Stability against breakup of charges (−1, −1, +2, +1, −1) of masses (10, 1.5, 1, 1, 1)

Five point charges move in continuous three-dimensional space, with H = Σ pᵢ²/2mᵢ + Σᵢ<ⱼ qᵢqⱼ/rᵢⱼ and ħ = 1. Particles 1 to 5 have charges −1, −1, +2, +1, −1 and masses 10, 1.5, 1, 1, 1. E is the bottom of the spectrum, at zero total momentum. Labels such as 13 name groups of particles. Is there a bound state, and by how much?

All bounds are rounded outwards (lower ones down, upper ones up), with T and the required −V rounded up. Percentages come from the printed numbers and, except the first trial function's, are rounded down.

By the HVZ theorem the continuum starts at the lowest breakup into two fragments. A trial energy proves binding only against lower bounds on those. A fragment with no attraction counts as 0, and a pair with attraction −g/r and ν = 1/mᵢ + 1/mⱼ has −g²/(2ν). Triples are bounded below by a verified local energy (Barta) or by their pairs, and quadruples by a splitting into triples. Upper bounds come from Gaussians or from their own breakups. Rounded outwards:
13: g = 2, ν = 1.1, energy [−1.81819, −1.81818]
14: g = 1, ν = 1.1, energy [−0.45455, −0.45454]
23: g = 2, ν = 5/3, energy −1.2
24: g = 1, ν = 5/3, energy −0.3
35: g = 2, ν = 2, energy −1
45: g = 1, ν = 2, energy −0.25
123: [−2.39286, −2.37561], at least 30% below its pair 13
124: [−0.45537, −0.45454], not shown to be below its pair 14
134: [−1.82122, −1.81818], not shown to be below its pair 13
135: [−2.23788, −2.23312], at least 22% below its pair 13
145: [−0.45526, −0.45454], not shown to be below its pair 14
234: [−1.20162, −1.20000], not shown to be below its pair 23
235: [−1.63950, −1.63667], at least 36% below its pair 23
245: [−0.30165, −0.30022], at least 0.073% below its pair 24
345: [−1.00136, −1.00000], not shown to be below its pair 35
1234: [−2.46104, −2.37561]
1235: [−2.47246, −2.37561]
1245: [−0.51424, −0.45454]
1345: [−2.29824, −2.23312]
2345: [−1.68796, −1.63667]

The breakups are:
fragments | their charges | energy
123 + 45 | 0, 0 | [−2.64286, −2.62561]
135 + 24 | 0, 0 | [−2.53788, −2.53312]
1235 + 4 | −1, +1 | [−2.47246, −2.37561]
1234 + 5 | +1, −1 | [−2.46104, −2.37561]
1345 + 2 | +1, −1 | [−2.29824, −2.23312]
245 + 13 | −1, +1 | [−2.11984, −2.11840]
235 + 14 | 0, 0 | [−2.09405, −2.09121]
134 + 25 | +2, −2 | [−1.82122, −1.81818]
145 + 23 | −1, +1 | [−1.65526, −1.65454]
2345 + 1 | +1, −1 | [−1.68796, −1.63667]
124 + 35 | −1, +1 | [−1.45537, −1.45454]
234 + 15 | +2, −2 | [−1.20162, −1.20000]
345 + 12 | +2, −2 | [−1.00136, −1.00000]
1245 + 3 | −2, +2 | [−0.51424, −0.45454]
125 + 34 | −3, +3 | 0
The lowest is 123 + 45.

A first trial function is exp(−Σ aᵢⱼrᵢⱼ²), with a₁₃ = 0.88, a₁₄ = 0.0016, a₂₃ = 0.15, a₂₄ = 6.9×10⁻⁴, a₃₅ = 0.0019, a₄₅ = 0.070 and the rest zero. Its kinetic energy is (3/2)Σaν ≈ (3/2)(0.88 × 1.1 + 0.0016 × 1.1 + 0.15 × 5/3 + 6.9×10⁻⁴ × 5/3 + 0.0019 × 2 + 0.070 × 2) ≈ 2.047. Each ⟨1/r⟩ is √(8/(πΩ)), where Ω is the pair's resistance in a network of conductances aᵢⱼ: Ω₁₂ = 7.772, Ω₁₃ = 1.135, Ω₁₄ = 242.2, Ω₁₅ = 243.5, Ω₂₃ = 6.641, Ω₂₄ = 246.3, Ω₂₅ = 247.7, Ω₃₄ = 241.9, Ω₃₅ = 243.2, Ω₄₅ = 14.08. The potential energy is 0.5724 − 2 × 1.498 − 0.1025 + 0.1023 − 2 × 0.6192 − 0.1017 + 0.1014 + 2 × 0.1026 − 2 × 0.1023 − 0.4253 ≈ −4.087. The total, about −2.040, is 23% short of −2.64286.

Sums of such Gaussians, with every aᵢⱼ locally optimized as a random search adds terms, under a growing cap on their widths, give in ball arithmetic the upper bounds U. Margins are relative, and rounded down.
Gaussians | U | margin below −2.64286 | below −2.62561 (no proof) | seconds
1 | −2.175 | −17.8% | −17.2% | 0.1
4 | −2.532 | −4.20% | −3.57% | 0.4
12 | −2.607 | −1.36% | −0.709% | 1.2
35 | −2.62415 | −0.708% | −0.0557% | 2.6
100 | −2.62557 | −0.655% | −0.00153% | 6.0
300 | −2.64473 | 0.0707% | 0.728% | 21

U first passes −2.64286 with 300 Gaussians. The system is bound, by at least 0.00187. A separate splitting of H into triples gives E ≥ −3.1282, so the binding energy is at most 0.503.

In the last trial state (⟨1/r⟩ is rounded so as to raise the energy, and ⟨r⟩ is uncertified):
pairs | qᵢqⱼ | ⟨1/r⟩ | ⟨r⟩ | ⟨r⟩ of the pair alone
12 | +1 | 0.77029 | 1.74 | –
13 | −2 | 1.7574 | 0.862 | 0.825
14 | −1 | 0.39843 | 3.56 | 1.65
15 | +1 | 0.45369 | 3.27 | –
23 | −2 | 0.90601 | 1.71 | 1.25
24 | −1 | 0.41788 | 3.60 | 2.50
25 | +1 | 0.35983 | 3.73 | –
34 | +2 | 0.36498 | 3.67 | –
35 | −2 | 0.49087 | 3.29 | 1.50
45 | −1 | 0.47823 | 3.05 | 3.00
Its potential energy is thus V ≤ −5.2893, and its kinetic energy is found to be T ≤ 1.7298/m₁ + 0.49095/m₂ + 1.7804/m₃ + 0.16541/m₄ + 0.19877/m₅. For other masses the same state, best dilated, gives E ≤ −V²/(4T). That proves binding if it's below each breakup whose fragments don't have opposite charges, since a 1/r tail binds any that do. For a fragment of three or more, lighter particles keep the lower bound, and ones f times as heavy at worst multiply it by f. For example:
change | T | E ≤ | those breakups ≥ | verdict
m₁ × 0.8 | 2.6882 | −2.6018 | −2.6429 (123 + 45) | undecided
m₁ × 1.25 | 2.6103 | −2.6794 | −3.2411 (123 + 45) | undecided
m₂ × 0.8 | 2.7267 | −2.5650 | −2.6429 (123 + 45) | undecided
m₂ × 1.25 | 2.5794 | −2.7115 | −3.2411 (123 + 45) | undecided
m₃ × 0.8 | 3.0900 | −2.2634 | −2.6429 (123 + 45) | undecided
m₃ × 1.25 | 2.2888 | −3.0558 | −3.2411 (123 + 45) | undecided
m₄ × 0.8 | 2.6863 | −2.6036 | −2.6151 (123 + 45) | undecided
m₄ × 1.25 | 2.6118 | −2.6779 | −2.6707 (123 + 45) | bound
m₅ × 0.8 | 2.6946 | −2.5956 | −2.6151 (123 + 45) | undecided
m₅ × 1.25 | 2.6052 | −2.6846 | −3.0974 (135 + 24) | undecided
At the original masses it's enough that −V ≥ 5.2878 > √(4 × 2.6449 × 2.64286). The repulsions add up to at most 2.314 and can only raise thresholds, so they could all be 0.064% stronger.